A Delsarte–Yudin test of the harmonic frame {0, 1, 2, 3, 5} modulo 8 as a ground state of 1/(r² + 2) on ℂP⁴

N = 8 pure states of a system with 5 levels act as classical particles. Unit vectors x and y have the distance r = √(1 − |⟨x,y⟩|²). The energy E sums 1/(r² + 2) over all 28 pairs, and E₀ is its minimum. The candidate is the states with amplitudes ω^(ja)/√5, where ω = exp(2πi/8), a runs over 0, 1, 2, 3, 5, and j = 0, …, 7.

Bounds are rounded outwards (lower ones down, upper ones up). Unlike other decimals, differences from a bound (also as percentages) use its printed value.

Among the a, the differences 1, 2, …, 4 modulo 8 occur 3, 3, 3, 2 times. So |Σ ω^(ja)|² = 3, 1, 3, 1 for j = 1, …, 4, and dividing by 25 gives the squared overlaps.

With t = |⟨x,y⟩|², a pair has f(t) = 1/(3 − t). The zonal polynomials of ℂP⁴ are P₁ = (5t − 1)/4, P₂ = (21t² − 12t + 1)/10, P₃ = (84t³ − 84t² + 21t − 1)/20, … Decimals are calculated from unrounded values, and then rounded.
t | partners n | f | P₁ | P₂ | P₃
1/25 | 3 | 25/74 | −1/5 | 173/3125 | −1129/78125
3/25 | 4 | 25/72 | −1/10 | −43/3125 | 3559/156250
So E/N = ½ Σ n f = 400/333. The candidate's structure factors S_k = 1 + Σ n P_k are S₁ = 0, S₂ = 3472/3125, S₃ = 81856/78125, so it's a 1-design. Any configuration's S_k are sums of squares, and for h = Σ c_k P_k,
2E/N = 8c₀ − h(1) + Σ n (f − h) + Σ_(k≥1) c_k S_k.
A bound needs h ≤ f and c₁, c₂, … ≥ 0.

Interpolating f at its own 1/25, 1/25, 3/25, 3/25 gives Newton coefficients 25/74, 625/5476, 15625/394272, 0.013760417, and h = 0.35840853 + 0.10929137 P₁ + 0.024113493 P₂ + 0.0032762898 P₃. It proves E₀/N ≥ 1.18608, and misses the candidate by (c₂S₂ + c₃S₃)/2 ≈ 0.0151.

With S₁ = 0 the 7 partners have the mean t = 3/35, so Jensen's inequality suggests a tangent there. At t = 3/35, f = 35/102 and f′ = 1225/10404, so the tangent is h = 1855/5202 + (245/2601) P₁. The slack f − h = (1225/10404)(t − 3/35)²/(3 − t) is nonnegative on [0, 1). Hence E₀/N ≥ (8c₀ − h(1))/2 = (8 × 1855/5202 − 2345/5202)/2, and
1.200980 ≤ E₀/N ≤ 1.201202.

These bounds differ by 0.000222, which is 0.42% of the 0.0534 saved over random positions. Of the slack, 56.5% comes from t = 1/25 and 43.5% from t = 3/25. The candidate is not a ground state: numerical descent reaches a verified E/N ≤ 1.201027, which is below the candidate's E/N by 0.000174, or 78% of the gap. So 1.200980 ≤ E₀/N ≤ 1.201027.